Bose–Hubbard model on the chain with third neighbours at fixed chemical potential: moment bootstrap

Each site of the infinite chain with third neighbours (short bonds join i to i + 1, and long bonds i to i + 3) holds any number of bosons, n = b†b. A site has 2 short bonds and 2 long bonds.
H = −Σ_short (b_i†b_j + h.c.) − ¼ Σ_long (b_i†b_j + h.c.) + 8 Σ n_i(n_i − 1) − 3 Σ n_i.
Bound e, the lowest energy per site over all particle numbers.

Bounds and proved ranges are rounded outwards (lower ends down, upper ends up). Gaps come from the rounded bounds.

For a first lower bound, dropping (b_i − b_j)†(b_i − b_j) ≥ 0 from every bond leaves 8n(n − 1) − (11/2)n on each site. For n = 0, 1, 2, … this convex function starts 0, −11/2, 5, 63/2, so e ≥ −11/2.

Trial states give the upper bounds −3.0403 from a mean-field product with ⟨n⟩ = 0.93 and |⟨b⟩| = 0.41; −3.1926 from a product of clusters of 4 sites; −3.1724, −3.2724, −3.2783 and −3.2787 from matrix-product states of bond dimension 2, 4, 8 and 12.

The bootstrap works with the moments of a large periodic lattice's ground state, which stays a ground state when averaged over the space group, complex conjugation and the global phase. Let 1 be a neighbour of site 0 across a short bond and 2 be a neighbour across a long bond, and average over the choices. Then
e = −3⟨n⟩ + 8⟨b†²b²⟩ − 2⟨b₀†b₁⟩ − ½⟨b₀†b₂⟩.
Minimizing this under constraints that the ground state obeys gives a lower bound. For any operators O, the matrix ⟨O†O′⟩ is positive (positivity), and ⟨[H, O]⟩ = 0 (stationarity). As no O can lower the energy, the matrix G(O, O′) = ½⟨O†[H, O′] + O′†[H, O]⟩ is positive too (stability). For example,
G(b, b) = 3⟨n⟩ − 16⟨b†²b²⟩ + 2⟨b₀†b₁⟩ + ½⟨b₀†b₂⟩
G(b†, b†) = −3 + 29⟨n⟩ + 16⟨b†²b²⟩ − 2⟨b₀†b₁⟩ − ½⟨b₀†b₂⟩
G(n, n) = 2⟨b₀†b₁⟩ + ½⟨b₀†b₂⟩
G(b², b²) = −10⟨b†²b²⟩ − 32⟨b†³b³⟩ + 4⟨b₀†²b₀b₁⟩ + ⟨b₀†²b₀b₂⟩
G(b†b², b†b²) = −13⟨b†²b²⟩ − 45⟨b†³b³⟩ − 16⟨b†⁴b⁴⟩ + 4⟨b₀†²b₀b₁⟩ + ⟨b₀†²b₀b₂⟩ + 2⟨b₀†³b₀²b₁⟩ + ½⟨b₀†³b₀²b₂⟩
G(b†², b†²) = 20 + 232⟨n⟩ + 202⟨b†²b²⟩ + 32⟨b†³b³⟩ − 8⟨b₀†b₁⟩ − 2⟨b₀†b₂⟩ − 4⟨b₀†²b₀b₁⟩ − ⟨b₀†²b₀b₂⟩
G(b, b†b²) = −13⟨b†²b²⟩ − 16⟨b†³b³⟩ + 2⟨b₀†²b₀b₁⟩ + ½⟨b₀†²b₀b₂⟩

The first rung is positivity for the operators 1, b₀², b₀³, and b, b† and n on site 0 and its 4 neighbours. Later rungs add stationarity and stability, which grow with the moments in use, and these groups of operators with their adjoints (not counting any that the first rung has):
hops (8 operators): b_i†b_j, n_j on bonds at site 0
far (48 operators): b within five steps
two-step (24 operators): b_i†b_k for two-step paths that contain site 0
cubics (42 operators): b_i, n_i b_i, n_i b_j, b_i†b_j² on the hops' bonds
pairs (17 operators): b_i², b_i b_j there
quartics (25 operators): b_i†²b_i², b_i†²b_i b_j, n_i n_j there
integers: ⟨O†(n₀ − m)(n₀ − m − 1)O′⟩ is positive, for m = 0…3 and O of degree 2 or less
Each dual certificate is checked in interval arithmetic. Its residual is controlled by a priori bounds ⟨b†ᵏbᵏ⟩ ≤ 1.4, 0.47, 0.15, 0.061, … for k = 1, 2, …, which follow from G(bᵏ, bᵏ) ≥ 0.

Each row keeps the earlier constraints. Where there was a choice, the first column shows the gap that each candidate would leave, and the best was taken. Gaps to −3.2787 are relative to the size of the best trial state's hopping energy, which is 0.584.
gap if added | added | moments | largest matrix | e ≥ | gap | seconds (other candidates excluded)
– | first rung | 13 | 6 | −5.5001 | 380% | 0.03
– | stationarity and stability | 21 | 6 | −5.5001 | 380% | 0.03
hops 110%, far 380%, two-step 247%, cubics 28%, pairs 380%, quartics 380%, integers 379%* | cubics | 123 | 26 | −3.4430 | 28% | 0.07
hops 27%, far 18%, two-step 27%, pairs 22%, quartics 28%, integers 19% | far | 267 | 50 | −3.3834 | 18% | 0.3
hops 18%, two-step 18%, pairs 8.2%, quartics 17%, integers 7.8% | integers | 332 | 50 | −3.3244 | 7.8% | 0.4
hops 7.8%, two-step 7.8%, pairs 7.5%, quartics 7.8% | pairs | 387 | 50 | −3.3224 | 7.5% | 1
hops 7.5%*, two-step 7.5%, quartics 7.2% | quartics | 449 | 50 | −3.3209 | 7.2% | 0.6
hops 6.6%, two-step 7.0% | hops | 1487 | 50 | −3.3175 | 6.6% | 6
– | two-step | 1653 | 63 | −3.3110 | 5.5% | 12
The last rung has 202 stationarity equations. Its gap is 41% without stability, 8.4% without cubics, 8.3% without far, 7.5%* without quartics, 7.0% without hops, 6.6% without two-step, 6.4% without integers, 5.9% without stationarity and 5.7% without pairs. An asterisk means that the solver stalled short of the optimum, and the entry is the best that was certified with those constraints or some of them.

Some optimal moments of the first and last rungs follow. They are uncertified, and quantities at an optimum use their unrounded values. Extremizing a moment on the last rung, with the energy held below the best trial state's, proves a range for it. A dash marks a first-rung moment that isn't in e, or a range that wasn't calculated.
moment | first rung | last rung | proved range
⟨n⟩ | 1.000 | 0.977 | 0.904 to 1.002
⟨b†²b²⟩ | 0.000 | 0.041 | 0.031 to 0.049
⟨b₀†b₁⟩ | 1.00 | 0.31 | 0.25 to 0.38
⟨b₀†b₂⟩ | 1.000 | 0.177 | –
⟨n₀n₁⟩ | – | 0.933 | –
⟨b†³b³⟩ | – | 0.001 | –
At the last optimum, G(b, b†b²)² ≤ G(b, b) G(b†b², b†b²) reads 0.214² ≤ 2.98 × 0.108. The bounds leave open whether the density is exactly 1. Maximizing e under the same constraints, with no trial state, gives e ≤ −3.1234. In all, −3.3110 ≤ e ≤ −3.2787. Fitted to the last rung's moments, the operator A ≈ b₀ + 13.1n₀b₀ − 1.36 Σ_short b_j − 0.65 Σ_long b_j − 0.29n₀ Σ_short b_j + 0.23n₀ Σ_long b_j − 1.11 Σ_short n_j b_j − 0.18 Σ_long n_j b_j has ⟨A†A⟩ = 0.040 before rounding, against 0.98 for its first term alone, so its square is a nearly tight constraint.

With stationarity, stability, cubics, far and integers added, at other chemical potentials:
coefficient of Σ n | e ≥ | trial state's e | ⟨n⟩
1 | −0.420 | −0.355 | 0.28 to 0.55
−7 | −7.314 | −7.278 | 0.990 to 1.022
−11 | −11.48 | −11.28 | 0.99 to 1.32